Zero-point energy of ⁸⁸Sr¹¹B from local energies

The ⁴Σ⁻ state of ⁸⁸Sr¹¹B, not rotating and with electron spin ignored, is modelled in cm⁻¹ on the whole line by

H = −2.085 d²/dx² + V, V = 19600y² + 700y³ + 200y⁴, y = 1 − e⁻ˣ < 1.

Here x = 1.1(r − 2.497) for a bond length r in Å, and the reduced mass 9.784 u gives the kinetic coefficient K = 2.085. V was fitted to CCSD(T)/def2-TZVPP energies from 2.15 to 2.99 Å (rms error 2 cm⁻¹ about its unrounded minimum) and made to keep a single well outside that range; the rounded numbers define H.

Enclose the lowest eigenvalue E₀, and test the spectroscopic formulas for ⁸⁸Sr¹¹B against it. All claims are about this model, not about experiment.

Bounds, including any figure marked "at least", are rounded outwards (lower ones down, upper ones up). Slacks and percentages come from the printed numbers.

Expanding, V = 19600(x² − 0.9643x³ + 0.54x⁴ + …). Perturbation theory then gives levels Y₀₀ + ωₑ(v + ½) − ωₑxₑ(v + ½)², with ωₑ = 2√(2.085·19600) = 404.3068142, ωₑxₑ = 1.9463768 and Dunham's constant Y₀₀ = −0.0019115.

A Morse curve D(y − η)² has levels (2v + 1)√(KD)(1 − η) − K(v + ½)². With D = 18993 and η = −0.00026, V minus that curve is about −0.001284 − 9.876y + 607y² + 700y³ + 200y⁴, which is at least −0.042 (lowest at y = 0.008). So

E₀ ≥ √(2.085·18993)·1.00026 − 2.085/4 − 0.042 ≥ 198.48.

For A = d/dx + W(y), H = K A†A + U with U = V − KW² + K(1 − y)dW/dy, so E₀ ≥ min U. A linear W repeats the Morse comparison. A term wy² in W would cancel the 700y³ at w ≈ 1.73, and keeps U bounded below for |w| < √(200/2.085) = 9.79. Take

W = −0.482144 + 96.952y + 1.731y²,
U ≈ 201.6602 − 0.0007294y − 2.092y² + 0.1743y³ + 193.8y⁴.

U has minima 201.6546 at y = −0.074 and 201.6546 at y = 0.073, so E₀ ≥ 201.654. That removes 99.7% of the Morse bound's slack. It is still 0.011 under the best upper bound below, 201.6648611. In an uncertified grid solution the discarded K⟨A†A⟩ accounts for under 10⁻⁵ cm⁻¹, and the rest is the mean of U above the bound.

From above, take φ = exp(−96.53x − 97e⁻ˣ). Integrating by parts, 194⟨yⁿ⁺¹⟩ = (0.94 − n)⟨yⁿ⟩ + n⟨yⁿ⁻¹⟩, so ⟨y⟩ = 0.004845, ⟨y²⟩ = 0.00515314061, ⟨y³⟩ = 2.1796×10⁻⁵ and ⟨y⁴⟩ = 7.9456×10⁻⁵. The kinetic energy is 2.085·96.53/2, and

E₀ ≤ ⟨H⟩ ≈ 100.632525 + 101.001556 + 0.015257 + 0.015891, at most 201.66523.

The local energy Hφ/φ ≈ 201.784 − 12.13y − 17.77y² + 700y³ + 200y⁴ has variance σ² = 0.43117. Also V ≥ 19000(y + 0.0007)² − 1, which puts E₁ above 591.8. Temple's inequality, E₀ ≥ ⟨H⟩ − σ²/(E₁ − ⟨H⟩), then lowers ⟨H⟩ by 0.43117/(591.8 − 201.66523) ≈ 0.001105, to E₀ ≥ 201.66412.

Now multiply φ by a polynomial F(y). Any positive ψ gives Barta's bound E₀ ≥ min Hψ/ψ, which is the factorization with W = −ψ′/ψ; a linear program chooses F for it. Temple's bound uses the F of lowest energy (Ritz's). Each slack is the distance below 201.6648611, relative to the anharmonic shift |E₀ − ωₑ/2| = 0.489.

degree ≤ | Barta | slack | Temple | slack | Ritz (upper) | time
0 | −3054.76 | 666000% | 201.66412 | 0.15% | 201.66523 | 200 ms
2 | 83.80 | 24100% | 201.66422 | 0.13% | 201.66517 | 400 ms
4 | 201.618 | 9.6% | 201.6648603 | 0.00016% | 201.6648613 | 500 ms
6 | 201.6634 | 0.30% | 201.6648610 | 2.0×10⁻⁵% | 201.6648611 | 700 ms
8 | 201.664827 | 0.0070% | 201.6648610 | 2.0×10⁻⁵% | 201.6648611 | 1.2 s

Barta's certificate for degree ≤ 6 is F = 1 + 0.0122004y + 0.029353y² − 0.5562y³ − 0.547y⁴ − 0.39y⁵ + 0.453y⁶. Its local energy dips to 201.66351 at y = −0.145, 201.66348 at y = −0.013 and 201.66348 at y = 0.108, while φ has an rms width of 0.072 in y. Sturm's theorem shows that neither F nor (H − 201.6634)(Fφ)/φ has a root with y ≤ 1.

Barta's bound passes Temple's for φ alone at degree 8. For ⁸⁸Sr¹¹B the best enclosure is 201.6648610 ≤ E₀ ≤ 201.6648611 cm⁻¹. Hence ωₑ/2 = 202.153 is too high by at least 0.48, ωₑ/2 − ωₑxₑ/4 = 201.66681 is too high by at least 0.0019 and ωₑ/2 − ωₑxₑ/4 + Y₀₀ = 201.6649014 is too high by at least 4.0×10⁻⁵.

Gaps and ratios use the printed bounds unless stated. Intermediate decimals and uncertified values are each rounded from full precision. The final lower bound is the table's at degree 6, and the worked certificates are lower rungs.